Inner projections for two particles on a sphere around a magnetic monopole, with Lorentzian repulsion

Two charged particles on a sphere that is pierced evenly by four flux quanta have H = ½(π₁² + π₂²) + V, with V = 10/(1 + r²) along the chord r, for unit radius. The π are kinetic momenta, every Landau level is kept, and there is no Zeeman term. E is the lowest level with total angular momentum 0, whose states are spatially symmetric.

Bounds are rounded outwards (lower ones down, upper ones up). Gaps come from the printed numbers.

Write the state as f(r) times the free state in the lowest Landau level. On f, H = 2 + K + V, and means ⟨…⟩ have the weight r⁹ on [0, 2]. Here Krᵏ = ¼k(k + 10) rᵏ − k(k + 8) rᵏ⁻², so Kr² = −20 + 6r² and Kr³ = −33r + (39/4)r³. Its levels are 0, 6, 14, … ⟨Krᵏ⟩ = 0 and ⟨r⟩ = 20/11 give ⟨r²⟩ = 10/3, ⟨r³⟩ = 80/13, ⟨r⁴⟩ = 80/7, ⟨r⁵⟩ = 64/3, ⟨r⁶⟩ = 40, ⟨r⁷⟩ = 1280/17 and ⟨r⁸⟩ = 1280/9.

Schwarz's inequality gives V ≥ |g⟩⟨g|/⟨g²/V⟩ for any g. Choosing g = (K − ε)f makes this weaker repulsion solvable: it lifts as many of K's levels above ε as the quadratic form G = ⟨fg⟩ + ⟨g²/V⟩ has negative directions. Try f = 1, with Kf = 0 and 1/V = (1 + r²)/10:
⟨(1 + r²)f²⟩ = ⟨1 + r²⟩ = 1 + 10/3 = 13/3.
So G = (13/30)ε² − ε, negative from 0 to 2.308. Hence E − 2 ≥ 2.307.

At ε = 2.335, one level must be lifted:
f = 1 + 0.33r² − 0.059r³
g = −8.935 + 1.947r + 1.20945r² − 0.437485r³
⟨fg⟩ ≈ ⟨−8.935 + 1.947r − 1.7391r² + 0.73219r³ + 0.2842455r⁴ − 0.2157276r⁵ + 0.025811615r⁶⟩ ≈ −7.007420
⟨g²/V⟩ ≈ ⟨7.9834225 − 3.479289r + 6.2012163r² − 2.2265435r³ − 1.806286r⁴ + 1.1469223r⁵ − 0.0049404162r⁶ − 0.10582325r⁷ + 0.019139313r⁸⟩ ≈ 7.007315.
G ≈ −0.000105 < 0, so E − 2 ≥ 2.335. Bazley's projection on 1, 2, 4 and 8 of K's eigenfunctions gives 2.307, 2.33443, 2.3350423 and 2.335044385.

Building f from the first n of 1, r², r³, …, with Rayleigh–Ritz in the same, encloses E − 2. Gaps are relative to V's shift of this level, about 2.34.
n | lower | upper | gap | time
2 | 2.33443 | 2.33523 | 0.034% | 9 ms
3 | 2.335034 | 2.335046 | 0.00051% | 10 ms
4 | 2.335044344 | 2.335044390 | 2.0×10⁻⁶% | 10 ms
So, with Bazley's lower bound, 4.335044385 ≤ E ≤ 4.335044390.